Barta bounds for the 5fδ level of He⁺ beside an antiproton at R = 6

An electron in ℝ³ has H = −½Δ − 2/r_A + 1/r_B in atomic units, with A and B fixed 6 apart. With ξ = (r_A+r_B)/6 and η = (r_B−r_A)/6, 5fδ is ρ²e^(2iφ)f(ξ)g(η), in cylindrical ρ and φ, where f has one node and g has one node. We enclose its energy E without any integral.

Bounds are rounded outwards (lower ones down, upper ones up). Gaps come from the printed bounds.

For E = −(1/18)p², 2r_Ar_B(H−E) acts on fg as the sum of
X = −(ξ²−1)∂² − 6ξ∂ + p²(ξ²−1) − 6ξ and Y = −(1−η²)∂² + 6η∂ + p²(1−η²) − 18η.
X's second eigenvalue α and Y's second β grow with p and cancel at 5fδ, so α + β ≥ 0 at some p proves E ≥ −(1/18)p². Barta's inequality, applied between the nodes, keeps them within the ranges of Xf/f and Yg/g for trial functions with the right numbers of nodes. These ratios have poles unless Xf and Yg vanish at the nodes.

From below, take p = 0.6242, t = (ξ−1)/(ξ+1) in [0,1), and f = (ξ+1)^(1.8062) e^(−0.6242ξ)h(t). Then Xf/f has the term (1.2484×4.8062 − 6)ξ ≥ 0.00006008, and the rest is −7.6735 − 6.8748t − [t(1−t)²h″ + (3 − 0.8844t − 4.6124t²)h′]/h. Put h = (t−0.72118)exp(∫v dt) with v = ℓ + (t−0.72118)(−0.119), where ℓ ≈ 0.3275 has the least degree that makes Xf vanish at 0.72118. That makes the rest
−4.7536 − 0.5160t + 0.8722t² − 0.5736t³ + 0.1267t⁴ − 0.0142t⁵,
whose turning and end values are −4.7536 at t = 0, −4.8581 at 0.55, −4.8544 at 0.84 and −4.8585 at 1. Adding the ξ term's 0.00006008, α ≥ −4.859.
Put g = (η−0.4946)exp(∫v dη) with v = ℓ + (η−0.4946)(−0.3537 + 0.1073η), where ℓ ≈ 1.9643 has the least degree that makes Yg vanish at 0.4946. Then Yg/g = 0.3896 − 18η − 0.3896η² − (1−η²)(4.1697 − 1.5258η + 0.6246η² − 0.0873η³ + 0.0115η⁴) + 6η(2.1393 − 0.4068η + 0.1073η²) − (−8.6505 − 3.7141η + 0.7074η² − 0.2146η³), the last bracket coming from differentiating the factor (η−0.4946). That is
4.8704 + 0.0755η + 0.0075η² − 0.5801η³ + 0.6130η⁴ − 0.0873η⁵ + 0.0115η⁶,
whose turning and end values are 6.0944 at η = −1, 4.8611 at −0.18, 4.8831 at 0.27, 4.8616 at 0.73 and 4.9106 at 1. So β ≥ 4.861, α + β ≥ 0.002, and E ≥ −(1/18)(0.6242)² ≥ −0.021646. Here and below, coefficients are shown rounded, but each step and value uses the exact ones.

From above, take p = 0.6215, and f = (ξ+1)^(1.827) e^(−0.6215ξ)h(t). Then Xf/f has the term (1.243×4.827 − 6)ξ ≤ −0.000039, and the rest is −7.7520 − 6.9919t − [t(1−t)²h″ + (3 − 0.832t − 4.654t²)h′]/h. Put h = (t−0.7234)exp(∫v dt) with v = ℓ + (t−0.7234)(−0.174), where ℓ ≈ 0.3374 has the least degree that makes Xf vanish at 0.7234. That makes the rest
−4.9946 − 0.2618t + 0.8827t² − 0.8551t³ + 0.2218t⁴ − 0.0303t⁵,
whose turning and end values are −4.9946 at t = 0, −5.0181 at 0.21, −4.9902 at 0.68 and −5.0372 at 1. Adding the ξ term's −0.000039, α ≤ −4.990.
Put g = (η−0.494)exp(∫v dη) with v = ℓ + (η−0.494)(−0.4 + 0.19η), where ℓ ≈ 1.9604 has the least degree that makes Yg vanish at 0.494. Then Yg/g = 0.3863 − 18η − 0.3863η² − (1−η²)(4.1632 − 1.7515η + 1.0639η² − 0.1877η³ + 0.0361η⁴) + 6η(2.1580 − 0.4939η + 0.19η²) − (−8.7369 − 3.5408η + 0.8η² − 0.38η³)
= 4.9600 + 0.2404η − 1.0502η² − 0.0438η³ + 1.0278η⁴ − 0.1877η⁵ + 0.0361η⁶,
whose turning and end values are 4.9648 at η = −1, 4.5747 at −0.70, 4.9739 at 0.12, 4.8172 at 0.73 and 4.9826 at 1. So β ≤ 4.983, α + β ≤ −0.007, and E ≤ −(1/18)(0.6215)² ≤ −0.02145.

At p = 0.6242, α's floor −4.859 becomes −6.80 with the node 0.72118 at 0.71118, −7.03 with the node 0.72118 at 0.73118 and −4.881 without the coefficient −0.119. At p = 0.6242, β's floor 4.861 becomes 1.95 with the node 0.4946 at 0.4446, 2.56 with the node 0.4946 at 0.5446, 4.01 without the coefficient −0.3537 and 4.58 without the coefficient 0.1073. Without (ξ+1)^(1.8062), Xf/f would fall like −2.2548ξ and give no bound.

Tuning p, the nodes and the polynomials in the two exponents, of the listed degrees in t and η, gives these bounds on E. It starts from a fit to the finite-difference results below. The slack is how far the floors lie under α and β at the true p.
degrees | lower | upper | gap/(−E) | slack under α, β | time
1, 1 | −0.0227 | −0.0172 | 25% | 0.03, 0.8 | 70 ms
1, 2 | −0.0218 | −0.0205 | 6.0% | 0.03, 0.1 | 60 ms
2, 3 | −0.02165 | −0.02147 | 0.83% | 0.003, 0.02 | 50 ms
2, 4 | −0.021626 | −0.021588 | 0.18% | 0.003, 0.005 | 60 ms
3, 5 | −0.0216156 | −0.0216083 | 0.034% | 0.0001, 0.0008 | 70 ms
4, 7 | −0.02161447 | −0.02161413 | 0.0016% | 2×10⁻⁵, 6×10⁻⁵ | 80 ms
5, 9 | −0.021614372 | −0.021614348 | 0.00011% | <10⁻⁶, 4×10⁻⁶ | 0.1 s

Finite differences, uncertified, give E ≈ −0.0216144 and α = −β ≈ −4.879, with f vanishing at t ≈ 0.722 and g vanishing at η ≈ 0.495.